Bounds on the magnetization curve of the spin-3/2 Heisenberg antiferromagnet on the checkerboard lattice, J = (1/3, 1)

Spins 3/2 sit on the infinite checkerboard lattice (a square lattice with both diagonals in every other square). Its 2D cell has two sites (A1, A2), and A2(1,0) is A2 shifted by (1,0) cells. Each cell's six bonds form two symmetry classes:
class 1, J₁ = 1/3: A1–A2, A1–A2(1,0), A1–A2(0,1), A1–A2(1,1) (making a connected net)
class 2, J₂ = 1: A1–A1(0,1), A2–A2(1,0) (making chains)
H = Σ J Sᵢ·Sⱼ − h Σ Sᶻᵢ counts each bond once, with ħ = 1. Bound the ground-state energy per site e at every h ≥ 0, and the field h* at which all spins become polarized.

Decimal bounds and ranges are rounded outwards (lower ends down, upper ends up). Gaps come from the rounded bounds.

Let c₁, c₂ be the mean of ⟨S·S⟩ over each class, and m that of ⟨Sᶻ⟩. Then e = (2/3)c₁ + c₂ − hm. A piece with total spin T has Tᶻ ≤ T, so any rising line under its levels, plotted against T, is an operator inequality in Tᶻ. Averaged over the piece's symmetry copies, it holds for these means in any state. S₁, S₂, … are a piece's spins as listed, and a sum of spins shares its letter with its quantum number.

The bond A1–A2 has levels −15/4, −11/4, −3/4, 9/4 at T = 0, 1, 2, 3, so c₁ ≥ max[−15/4, 2m − 15/4, 4m − 19/4, 6m − 27/4].
The bond A1–A1(0,1) likewise gives c₂ ≥ max[−15/4, 2m − 15/4, 4m − 19/4, 6m − 27/4].
(a) On the tetrahedron {A1, A2, A1(0,−1), A2(1,0)}, T = S₁+S₂+S₃+S₄ gives S₁·S₂ + S₁·S₃ + S₁·S₄ + S₂·S₃ + S₂·S₄ + S₃·S₄ = (1/2)T(T+1) − 15/2. Its lowest level for each T is −15/2, −13/2, −9/2, −3/2, 5/2, 15/2, 27/2 at T = 0, 1, 2, 3, 4, 5, 6, and Tᶻ averages to 4m. So
  4c₁ + 2c₂ ≥ max[−15/2, 4m − 15/2, 8m − 17/2, 12m − 21/2, 16m − 27/2, 20m − 35/2, 24m − 45/2].
(b) On the two-arm star {A1, A1(0,1), A1(0,−1)}, K = S₂+S₃ and T = S₁+K give S₁·K = (1/2)T(T+1) − (1/2)K(K+1) − 15/8. Its lowest level for each T is −9/2, −6, −7/2, 0, 9/2 at T = 1/2, 3/2, 5/2, 7/2, 9/2, and Tᶻ averages to 3m. So
  2c₂ ≥ max[−6, (15/2)m − 39/4, (21/2)m − 49/4, (27/2)m − 63/4].

Minimizing e under these, with c₁ ≤ 9/4, c₂ ≤ 9/4 and |m| ≤ 3/2, gives a broken line:
h | optimal c₁, c₂ | optimal m | e ≥
0 to 2/3 | −3/8, −3 | 0 | −13/4
2/3 to 4/3 | −1/8, −3 | 1/4 | −37/12 − (1/4)h
4/3 to 8/3 | 1/8, −3 | 3/8 | −35/12 − (3/8)h
8/3 to 14/3 | 1/4, −11/4 | 1/2 | −31/12 − (1/2)h
14/3 to 16/3 | 1/2, −7/4 | 3/4 | −17/12 − (3/4)h
16/3 to 22/3 | 1, −3/4 | 1 | −1/12 − h
22/3 to 8 | 3/2, 3/4 | 5/4 | 7/4 − (5/4)h
above 8 | 9/4, 9/4 | 3/2 | 15/4 − (3/2)h
As e is concave in h, and its slope is at least −3/2, only the corners need proof, each by a positive combination of the inequalities. For example:
  h = 0: e = (1/3)(2c₁ + c₂) + (2/3)c₂ ≥ −5/4 − 2 = −13/4
  h = 14/3: e = (2/3)(c₂ − 4m) + (1/3)(2c₁ + c₂ − 6m) ≥ −19/6 − 7/4 = −59/12
  h = 8: e = (2/3)(c₂ − 6m) + (1/3)(2c₁ + c₂ − 12m) ≥ −9/2 − 15/4 = −33/4

Trial states give upper bounds. In the cone state the spins have azimuth 0° at A1, 0° at A2, advancing by 180° and 180° per cell along the axes, and one polar angle θ. So e ≤ −(9/4) sin²θ + (15/4) cos²θ − (3/2)h cos θ, which is least at cos θ = (1/8)h, up to 1.
State 1 has all spins up: c₁ = 9/4, c₂ = 9/4 and m = 3/2, so e ≤ 15/4 − (3/2)h.

The pieces are added one at a time below. Gaps are relative to 2.250, the size of the trial energy at h = 0. The last column is what the inequalities allow once e is at most the trial energy, before that is rounded.
h | e ≥ from bonds | with (a) | with (b) | e ≤ | gap | m over its saturated value
0 | −6.250 | −3.750 | −3.250 | −2.250 (cone) | 44% | ≤ 0.39
2 | −6.250 | −3.750 | −3.667 | −2.625 (cone) | 46% | ≤ 0.56
4 | −6.584 | −4.584 | −4.584 | −3.750 (cone) | 37% | 0.10 to 0.74
6 | −7.584 | −6.084 | −6.084 | −5.625 (cone) | 20% | 0.35 to 0.88

Above h = 8 the lower bound equals the polarized state's energy, so h* ≤ 8. The cone is lower than that state up to h = 8. So h* = 8 exactly.